Temple's inequality for Rydberg atoms with blockade on two triangles that share a side

The bonds ⟨ij⟩ are 1–2, 1–3, 2–3, 2–4, 3–4. Each atom is 0 or 1 (excited, at energy δ), and bonded atoms are never both excited. Each allowed flip has amplitude −g. Enclose the lowest eigenvalue E₀ for
  (a) g = 1; δ = −3 on sites 1, 4 and −6 elsewhere
  (b) g = 2 on sites 1, 4 and 3 elsewhere; δ = −1 on sites 1, 4 and 1 elsewhere
  (c) g = 1 on sites 1, 4 and 2 elsewhere; δ = −2 on sites 1, 4 and 2 elsewhere

Bounds on energies and overlaps are rounded outwards (lower ones down, upper ones up). Percentages come from the rounded numbers as printed.

(a) No off-diagonal element is positive, so by Perron–Frobenius some ground state is nonnegative and has every symmetry. Up to the site permutations (1 4) and (2 3), the amplitudes (with their weights) are ψ₁ on 0000 (1), ψ₂ on 1000 (2), ψ₃ on 0100 (2), ψ₄ on 1001 (1). The weight w counts the configurations that share an amplitude. H is symmetric for the squared norm Σ wψ², and ⟨H⟩ = Σ wψ(Hψ)/Σ wψ². On the amplitudes, H acts as
  (Hψ)₁ = −2ψ₂ − 2ψ₃
  (Hψ)₂ = −ψ₁ − 3ψ₂ − ψ₄
  (Hψ)₃ = −ψ₁ − 6ψ₃
  (Hψ)₄ = −2ψ₂ − 6ψ₄

Delete row and column 2. What is left maps (1, 3, 1) to (−6, −19, −6), so none of its levels is below the smallest entry-by-entry ratio of the second vector to the first (Barta). By interlacing, the second level of these equations is at least β = −19/3. Then ⟨(H − E₀)(H − β)⟩ ≥ 0 gives E₀ ≥ ⟨H⟩ − σ²/(β − ⟨H⟩), for a state of variance σ² with ⟨H⟩ < β (Temple), while E₀ ≤ ⟨H⟩.

ψ = (1, 1, 1, 3) has Hψ = (−4, −7, −7, −20), and
  ⟨ψ|ψ⟩ = 1 + 2 + 2 + 9 = 14
  ⟨ψ|Hψ⟩ = −4 − 14 − 14 − 60 = −92
  ⟨Hψ|Hψ⟩ = 16 + 98 + 98 + 400 = 612
So ⟨H⟩ = −92/14 = −46/7 ≤ −6.5714 and σ² = 612/14 − (92/14)² ≈ 0.5306. In terms of the three sums, Temple's bound is (β⟨ψ|Hψ⟩ − ⟨Hψ|Hψ⟩)/(β⟨ψ|ψ⟩ − ⟨ψ|Hψ⟩), so E₀ ≥ [−(19/3)·(−92) − 612]/[−(19/3)·14 + 92] = −44/5 = −8.8.

ψ = (2, 4, 3, 12) has Hψ = (−14, −26, −20, −80), and
  ⟨ψ|ψ⟩ = 4 + 32 + 18 + 144 = 198
  ⟨ψ|Hψ⟩ = −28 − 208 − 120 − 960 = −1316
  ⟨Hψ|Hψ⟩ = 196 + 1352 + 800 + 6400 = 8748
So ⟨H⟩ = −1316/198 = −658/99 ≤ −6.6464 and σ² = 8748/198 − (1316/198)² ≈ 0.0063. Then E₀ ≥ [−(19/3)·(−1316) − 8748]/[−(19/3)·198 + 1316] = −20/3 ≥ −6.6667. This state's squared overlap with the ground state is at least (β − ⟨H⟩)/(β − E₀) (Eckart), and so by the lower bound at least 0.939.

Hence −6.6667 ≤ E₀ ≤ −6.6464, a gap of 3.1% of the trial energy's depth below the best unsymmetrized configuration (at −6). Numerically (uncertified) E₀ ≈ −6.6480, so the lower bound has 92% of the slack.

(b) Now
  (Hψ)₁ = −4ψ₂ − 6ψ₃
  (Hψ)₂ = −2ψ₁ − ψ₂ − 2ψ₄
  (Hψ)₃ = −3ψ₁ + ψ₃
  (Hψ)₄ = −4ψ₂ − 2ψ₄

Delete row and column 2. What is left maps (3, 2, 1) to (−12, −7, −2), so β = −4.

ψ = (4, 3, 2, 3) has Hψ = (−24, −17, −10, −18), and
  ⟨ψ|ψ⟩ = 16 + 18 + 8 + 9 = 51
  ⟨ψ|Hψ⟩ = −96 − 102 − 40 − 54 = −292
  ⟨Hψ|Hψ⟩ = 576 + 578 + 200 + 324 = 1678
So ⟨H⟩ = −292/51 ≤ −5.7254 and σ² = 1678/51 − (292/51)² ≈ 0.1207. Then E₀ ≥ [−4·(−292) − 1678]/[−4·51 + 292] = −255/44 ≥ −5.7955.

ψ = (16, 12, 7, 13) has Hψ = (−90, −70, −41, −74), and
  ⟨ψ|ψ⟩ = 256 + 288 + 98 + 169 = 811
  ⟨ψ|Hψ⟩ = −1440 − 1680 − 574 − 962 = −4656
  ⟨Hψ|Hψ⟩ = 8100 + 9800 + 3362 + 5476 = 26738
So ⟨H⟩ = −4656/811 ≤ −5.7410 and σ² = 26738/811 − (4656/811)² ≈ 0.0094. Then E₀ ≥ [−4·(−4656) − 26738]/[−4·811 + 4656] = −4057/706 ≥ −5.7465. This state's squared overlap with the ground state is at least 0.996.

Hence −5.7465 ≤ E₀ ≤ −5.7410, a gap of 0.15% of the trial energy's depth below the best unsymmetrized configuration (at −2). Numerically E₀ ≈ −5.74197, so the lower bound has 82% of the slack.

(c) Now
  (Hψ)₁ = −2ψ₂ − 4ψ₃
  (Hψ)₂ = −ψ₁ − 2ψ₂ − ψ₄
  (Hψ)₃ = −2ψ₁ + 2ψ₃
  (Hψ)₄ = −2ψ₂ − 4ψ₄

Delete row and column 4. What is left maps (5, 4, 2) to (−16, −13, −6), so β = −13/4.

ψ = (1, 2, 0, 4) has Hψ = (−4, −9, −2, −20), and
  ⟨ψ|ψ⟩ = 1 + 8 + 16 = 25
  ⟨ψ|Hψ⟩ = −4 − 36 − 80 = −120
  ⟨Hψ|Hψ⟩ = 16 + 162 + 8 + 400 = 586
So ⟨H⟩ = −120/25 = −24/5 = −4.8 and σ² = 586/25 − (120/25)² = 0.4. Then E₀ ≥ [−(13/4)·(−120) − 586]/[−(13/4)·25 + 120] = −784/155 ≥ −5.0581.

ψ = (3, 6, 1, 14) has Hψ = (−16, −29, −4, −68), and
  ⟨ψ|ψ⟩ = 9 + 72 + 2 + 196 = 279
  ⟨ψ|Hψ⟩ = −48 − 348 − 8 − 952 = −1356
  ⟨Hψ|Hψ⟩ = 256 + 1682 + 32 + 4624 = 6594
So ⟨H⟩ = −1356/279 = −452/93 ≤ −4.8602 and σ² = 6594/279 − (1356/279)² ≈ 0.0127. Then E₀ ≥ [−(13/4)·(−1356) − 6594]/[−(13/4)·279 + 1356] = −2916/599 ≥ −4.8682. This state's squared overlap with the ground state is at least 0.995.

Hence −4.8682 ≤ E₀ ≤ −4.8602, a gap of 0.93% of the trial energy's depth below the best unsymmetrized configuration (at −4). Numerically E₀ ≈ −4.86182, so the lower bound has 80% of the slack.